Building Bazley's bound for ¹A′, ³A′ and ³A″ in LiHeH⁴⁺ (triangle with sides R and 3R/2 at 90°, R = 1.25 bohr)

Two electrons move in the continuum around fixed nuclei: He is a distance R from H and Li is 3R/2 from it, at an angle of 90°, where R = 1.25. In atomic units Ĥ = h₁ + h₂ + 1/r₁₂, with h = −∇²/2 − 2/r_He − 1/r_H − 3/r_Li. Energies omit the nuclear repulsion, 2/1.25 + 3/1.875 + 6/2.253 ≈ 5.863. The point group is Cs, with He at (1.25, 0, 0), H at (0.42, −0.93, 0) and Li at (−0.98, 0.31, 0). In each of the sectors ¹A′ (totally symmetric), ³A′ and ³A″ (transforming like z), the levels are E₀ ≤ E₁ ≤ …, with each multiplet counted once. Which configurations carry the lower bound on E₀?

Bounds are rounded outwards (lower ones down, upper ones up). Gaps and percentages come from the printed numbers.

The states of h below −1.05 are counted by the eigenvalues above 1 of its Birman–Schwinger kernel. Expanding that in 1950 Sturmians, with a bound on the rest, shows that eigenvalue number 23 is at most 0.985, so there are only 22: 15×a′ + 7×a″. Gaussian orbitals |i⟩ approximate those, and 5×a′ + 2×a″ more, marked °, allow for correlation. Bounds on their residuals prove h ≥ Σ eᵢ|i⟩⟨i| − 1.05(1 − P), where P projects on all 29. These are the main ones used below, with their radius about the centre of charge, their mean inverse distance from each kind of centre (which shows where they sit) and their e:

orbital | √⟨r²⟩ | ⟨1/r_He⟩ | ⟨1/r_H⟩ | ⟨1/r_Li⟩ | e
1a′ | 1.15 | 0.45 | 0.55 | 2.98 | −5.942
2a′ | 1.33 | 1.87 | 0.98 | 0.53 | −4.265
3a′ | 1.45 | 0.94 | 1.16 | 0.67 | −2.929
1a″ | 1.65 | 0.55 | 0.59 | 0.73 | −2.533
4a′ | 1.6 | 0.71 | 0.59 | 0.81 | −2.506
5a′ | 2.3 | 0.37 | 0.41 | 0.79 | −2.137
2a″ | 2.1 | 0.61 | 0.55 | 0.58 | −1.924
7a′ | 2.7 | 0.60 | 0.49 | 0.43 | −1.797
4a″ | 3.3 | 0.34 | 0.36 | 0.40 | −1.355
13a′ | 4.1 | 0.26 | 0.28 | 0.39 | −1.167
7a″ | 4.0 | 0.33 | 0.32 | 0.33 | −1.074
16a′° | 2.3 | 0.53 | 0.51 | 1.47 | −0.796
8a″° | 2.5 | 0.74 | 0.60 | 0.66 | −0.539
19a′° | 2.0 | 0.67 | 0.55 | 2.29 | −0.363
9a″° | 2.5 | 0.56 | 0.52 | 1.11 | −0.236

Without repulsion a configuration has its bare energy, the sum of its e. A state with an electron outside P is only known to lie above −5.942 − 1.05 = −6.992, a ceiling on every bound from these orbitals. Bazley's projection restores part of the repulsion: by Cauchy–Schwarz, 1/r₁₂ is at least the operator that is (Q r₁₂ Q)⁻¹ on a set Q of configurations and 0 elsewhere, so that replacement lowers every level. A bound is set either by an eigenvalue of the matrix inside Q or by something left outside. Q starts from the lowest configuration. Each later step adds the lowest one outside if that holds the bound down, and otherwise the one that gains most at that step. The first few give a certificate: with their bare energies D on a diagonal and a rounded matrix M ≥ Q r₁₂ Q, completing squares in D + M⁻¹ − x leaves as many negative ones as there are eigenvalues below x. That is done with the exact M⁻¹ and shown rounded, without terms under 0.0005, and rounding M and x can leave it a little below the table's row for the same configurations. The conclusions use each table's last row, and not these short certificates.

¹A′ has 20·21/2 (a′⊗a′) + 9·10/2 (a″⊗a″) = 255 configurations. From above, 256 correlated Gaussians give −10.2052, which leaves 1.6788 to recover from bare (1a′)².

added to Q | its bare energy | bound set by | E₀ ≥ | recovered
(1a′)² | −5.942 − 5.942 = −11.884 | Q's matrix | −10.535 | 80.4%
1a′ 5a′ | −5.942 − 2.137 = −8.079 | Q's matrix | −10.511 | 81.8%
1a′ 19a′° | −5.942 − 0.363 = −6.305 | Q's matrix | −10.490 | 83.0%
1a′ 16a′° | −5.942 − 0.796 = −6.738 | Q's matrix | −10.479 | 83.7%
1a′ 13a′ | −5.942 − 1.167 = −7.109 | Q's matrix | −10.460 | 84.8%
1a′ 7a′ | −5.942 − 1.797 = −7.739 | Q's matrix | −10.452 | 85.3%
1a′ 4a′ | −5.942 − 2.506 = −8.448 | Q's matrix | −10.446 | 85.7%
all 255 |  | Q's matrix | −10.348 | 91.5%

For the first three, with x = −10.493:

rows of M | rows of M⁻¹, to four decimals | diagonal of D + M⁻¹ − x
0.742  −0.170  −0.131 | 1.4021  0.1413  0.1245 | 0.0111
−0.170  1.838  −0.172 | 0.1413  0.5636  0.0691 | 2.9776
−0.131  −0.172  1.671 | 0.1245  0.0691  0.6153 | 4.8033

The quadratic form is about 4.803(v₃ + 0.026v₁ + 0.014v₂)² + 2.977(v₂ + 0.047v₁)² + 0.0013v₁². Outside Q nothing is below 1a′ 2a′ at −10.207, so E₀ ≥ −10.493, against the table's −10.490.

³A′ has 20·19/2 (a′⊗a′) + 9·8/2 (a″⊗a″) = 226 configurations. From above, 256 correlated Gaussians give −9.6893, which leaves 0.5177 to recover from bare 1a′ 2a′.

added to Q | its bare energy | bound set by | E₀ ≥ | recovered
1a′ 2a′ | −5.942 − 4.265 = −10.207 | Q's matrix | −9.747 | 88.9%
1a′ 4a′ | −5.942 − 2.506 = −8.448 | Q's matrix | −9.741 | 90.0%
1a′ 3a′ | −5.942 − 2.929 = −8.871 | Q's matrix | −9.738 | 90.6%
1a′ 7a′ | −5.942 − 1.797 = −7.739 | Q's matrix | −9.736 | 91.0%
2a′ 4a′ | −4.265 − 2.506 = −6.771 | Q's matrix | −9.733 | 91.6%
2a′ 5a′ | −4.265 − 2.137 = −6.402 | Q's matrix | −9.732 | 91.8%
2a′ 16a′° | −4.265 − 0.796 = −5.061 | Q's matrix | −9.730 | 92.1%
all 226 |  | Q's matrix | −9.721 | 93.9%

For the first three, with x = −9.739:

rows of M | rows of M⁻¹, to four decimals | diagonal of D + M⁻¹ − x
2.172  −0.256  −0.221 | 0.4742  0.0692  0.0551 | 0.0062
−0.256  1.780  −0.034 | 0.0692  0.5721  0.0179 | 1.8631
−0.221  −0.034  1.944 | 0.0551  0.0179  0.5210 | 1.3890

The quadratic form is about 1.863(v₂ + 0.037v₁ + 0.010v₃)² + 1.389(v₃ + 0.039v₁)² + 0.0015v₁². Outside Q nothing is below 1a′ 5a′ at −8.079, so E₀ ≥ −9.739, against the table's −9.738.

³A″ has 20·9 (a′⊗a″) = 180 configurations. From above, 256 correlated Gaussians give −7.8620, which leaves 0.6130 to recover from bare 1a′ 1a″.

added to Q | its bare energy | bound set by | E₀ ≥ | recovered
1a′ 1a″ | −5.942 − 2.533 = −8.475 | Q's matrix | −7.915 | 91.4%
1a′ 4a″ | −5.942 − 1.355 = −7.297 | Q's matrix | −7.905 | 93.0%
1a′ 8a″° | −5.942 − 0.539 = −6.481 | Q's matrix | −7.901 | 93.6%
1a″ 5a′ | −2.533 − 2.137 = −4.670 | Q's matrix | −7.897 | 94.3%
1a′ 9a″° | −5.942 − 0.236 = −6.178 | Q's matrix | −7.895 | 94.6%
1a′ 2a″ | −5.942 − 1.924 = −7.866 | Q's matrix | −7.894 | 94.8%
1a′ 7a″ | −5.942 − 1.074 = −7.016 | Q's matrix | −7.893 | 94.9%
all 180 |  | Q's matrix | −7.879 | 97.2%

For the first three, with x = −7.901:

rows of M | rows of M⁻¹, to four decimals | diagonal of D + M⁻¹ − x
1.784  −0.379  −0.157 | 0.5831  0.0818  0.0585 | 0.0091
−0.379  3.177  −0.665 | 0.0818  0.3448  0.0971 | 0.9488
−0.157  −0.665  2.494 | 0.0585  0.0971  0.4305 | 1.8505

The quadratic form is about 1.851(v₃ + 0.032v₁ + 0.052v₂)² + 0.944(v₂ + 0.083v₁)² + 0.0006v₁². Outside Q nothing is below 1a′ 2a″ at −7.866, so E₀ ≥ −7.901.

Taking out of the full Q every configuration with an orbital of one symmetry lowers the bounds by:

orbitals | ¹A′ | ³A′ | ³A″
a′ | 1.536 (to bare (1a′)²) | 0.486 (to bare 1a′ 2a′) | 0.596 (to bare 1a′ 1a″)
a″ | 0.016 | 0.001 | 0.596 (to bare 1a′ 1a″)

The full bounds took 24 s. In the vector that attains each (uncertified), the slack comes from the projected repulsion and from replacing h by e. Those two parts reach from the unrounded bound up to that vector's own true energy, and so need not add up to the gap to the Gaussians' upper bound. That gap is also given relative to the ionization energy (the ion's ground energy, from a separate trial function, less this level's upper bound: −5.936 + 10.205 = 4.269 for ¹A′, −5.936 + 9.689 = 3.753 for ³A′, −5.936 + 7.862 = 1.926 for ³A″).

sector | leading weights | true − projected repulsion | ⟨h₁ + h₂⟩ − bare | gap
¹A′ | (1a′)² 0.949, 1a′ 2a′ 0.036, 1a′ 5a′ 0.0049 | 1.5558 − 1.4116 = 0.1442 | 0.0212 | 0.1428 (3.3%)
³A′ | 1a′ 2a′ 0.995, 1a′ 3a′ 0.0018, 1a′ 4a′ 0.0015 | 0.4821 − 0.4783 = 0.0038 | 0.0288 | 0.0317 (0.84%)
³A″ | 1a′ 1a″ 0.929, 1a′ 2a″ 0.059, 1a′ 4a″ 0.0084 | 0.5542 − 0.5437 = 0.0105 | 0.0097 | 0.0170 (0.88%)